A parabolic quantum dot with Dresselhaus coupling

An electron in the continuum plane has H = ½π² + ½r² + 0.75(σ_xπ_x − σ_yπ_y), with π = p, Pauli matrices σ and ħ = m = e = 1. Enclose E, the second level with J = L_z − σ_z/2 = −5/2.

Bounds, including intermediate ones, are rounded outwards (lower ones down, upper ones up). Relative gaps and percentages come from the printed numbers.

With n₊ and n₋ circular quanta, L_z = n₊ − n₋ and the energy is 1 + n₊ + n₋. The coupling raises n₊ while turning ↓ to ↑, with the squared element 0.5625(n₊ + 1), and raises n₋ while turning ↑ to ↓, with 0.5625(n₋ + 1). The sector is a chain with energies aᵢ and bonds bᵢ from i to i + 1:
i | n₊, n₋, spin | aᵢ | bᵢ²
0 | 0, 2, ↑ | 3 | 1.6875
1 | 0, 3, ↓ | 4 | 0.5625
2 | 1, 3, ↑ | 5 | 2.25
3 | 1, 4, ↓ | 6 | 1.125
4 | 2, 4, ↑ | 7 | 2.8125
5 | 2, 5, ↓ | 8 | 1.6875
6 | 3, 5, ↑ | 9 | 3.375
7 | 3, 6, ↓ | 10 | 2.25
8 | 4, 6, ↑ | 11 | 3.9375
9 | 4, 7, ↓ | 12 | 2.8125

Cutting the chain gives upper bounds. For lower bounds, Cauchy–Schwarz trades each bond b of the tail for shifts −w and −b²/w of its two sites. If the tail then stays above ε, there are at most as many levels below ε as negative pivots dᵢ = aᵢ − ε − bᵢ²/dᵢ₊₁.

Keep 4 sites, with w alternating between 0.43 and 0.72 from b₃ on. Site 4 becomes 7 − 0.72 − 1.125/0.43 ≥ 3.66, and site 5 becomes 8 − 0.43 − 2.8125/0.72 ≥ 3.66. Every two sites these rise by 0.69 and 1.2. At ε = 3.64:
  d₃ = 2.36 − 0.43 ≈ 1.93
  d₂ = 1.36 − 2.25/1.93 ≈ 0.194197
  d₁ = 0.36 − 0.5625/0.194197 ≈ −2.537
  d₀ = −0.64 + 1.6875/2.537 ≈ 0.025
With one negative pivot, E ≥ 3.64. The plain cut at ε = 3.77 has
  d₃ = 2.23
  d₂ = 1.23 − 2.25/2.23 ≈ 0.22103
  d₁ = 0.23 − 0.5625/0.22103 ≈ −2.315
  d₀ = −0.77 + 1.6875/2.315 ≈ −0.041
With two negative pivots, E ≤ 3.77.

Keep 8 sites, with w alternating between 0.33 and 0.5 from b₇ on. Site 8 becomes 11 − 0.5 − 2.25/0.33 ≥ 3.681818, and site 9 becomes 12 − 0.33 − 3.9375/0.5 ≥ 3.795000. Every two sites these rise by 0.30 and 0.88. At ε = 3.645197:
  d₇ = 6.354803 − 0.33 ≈ 6.0248
  d₆ = 5.354803 − 3.375/6.0248 ≈ 4.79462
  d₅ = 4.354803 − 1.6875/4.79462 ≈ 4.002846
  d₄ = 3.354803 − 2.8125/4.002846 ≈ 2.6521779
  d₃ = 2.354803 − 1.125/2.6521779 ≈ 1.93062331
  d₂ = 1.354803 − 2.25/1.93062331 ≈ 0.18937628
  d₁ = 0.354803 − 0.5625/0.18937628 ≈ −2.615474
  d₀ = −0.645197 + 1.6875/2.615474 ≈ 0.0000015
With one negative pivot, E ≥ 3.645197. The plain cut at ε = 3.645215 has
  d₇ = 6.354785
  d₆ = 5.354785 − 3.375/6.354785 ≈ 4.8236891
  d₅ = 4.354785 − 1.6875/4.8236891 ≈ 4.00494902
  d₄ = 3.354785 − 2.8125/4.00494902 ≈ 2.65252887
  d₃ = 2.354785 − 1.125/2.65252887 ≈ 1.93066144
  d₂ = 1.354785 − 2.25/1.93066144 ≈ 0.18938129
  d₁ = 0.354785 − 0.5625/0.18938129 ≈ −2.6154134
  d₀ = −0.645215 + 1.6875/2.6154134 ≈ −0.0000015
With two negative pivots, E ≤ 3.645215.

In exact arithmetic, with gaps relative to the oscillator energy 1:
sites | first w | lower | upper | relative gap | seconds
2 | 0.92 | 3.1 | 4.9 | 1.8 | 0.04
3 | 1.3 | 3.54 | 4.37 | 0.83 | 0.04
4 | 0.43 | 3.64 | 3.77 | 0.13 | 0.04
5 | 0.71 | 3.644 | 3.672 | 0.028 | 0.04
6 | 0.36 | 3.6451 | 3.6479 | 0.0028 | 0.04
8 | 0.33 | 3.645197 | 3.645215 | 1.8e-5 | 0.04
10 | 0.32 | 3.645197321 | 3.645197372 | 5.1e-8 | 0.05

The eigenstate's weights on sites 0 to 7 are about 0.1267, 0.0312, 0.4900, 0.2958, 0.0473, 0.0083, 6.1e-4 and 5.7e-5 (uncertified). They give ⟨σ_z⟩ ≈ 0.329. Second-order perturbation theory from site 1 gives 4 + 1.6875/1 − 0.5625/1 ≈ 5.125, which is above the best upper bound by 148% of 1.

The lowest level at six values of J:
J | without the coupling | lower | upper
3/2 | 2 | 1.25058 | 1.25059
1/2 | 1 | 0.53206 | 0.53207
−1/2 | 1 | 0.53206 | 0.53207
−3/2 | 2 | 1.25058 | 1.25059
−5/2 | 3 | 2.02740 | 2.02741
−7/2 | 4 | 2.83638 | 2.83639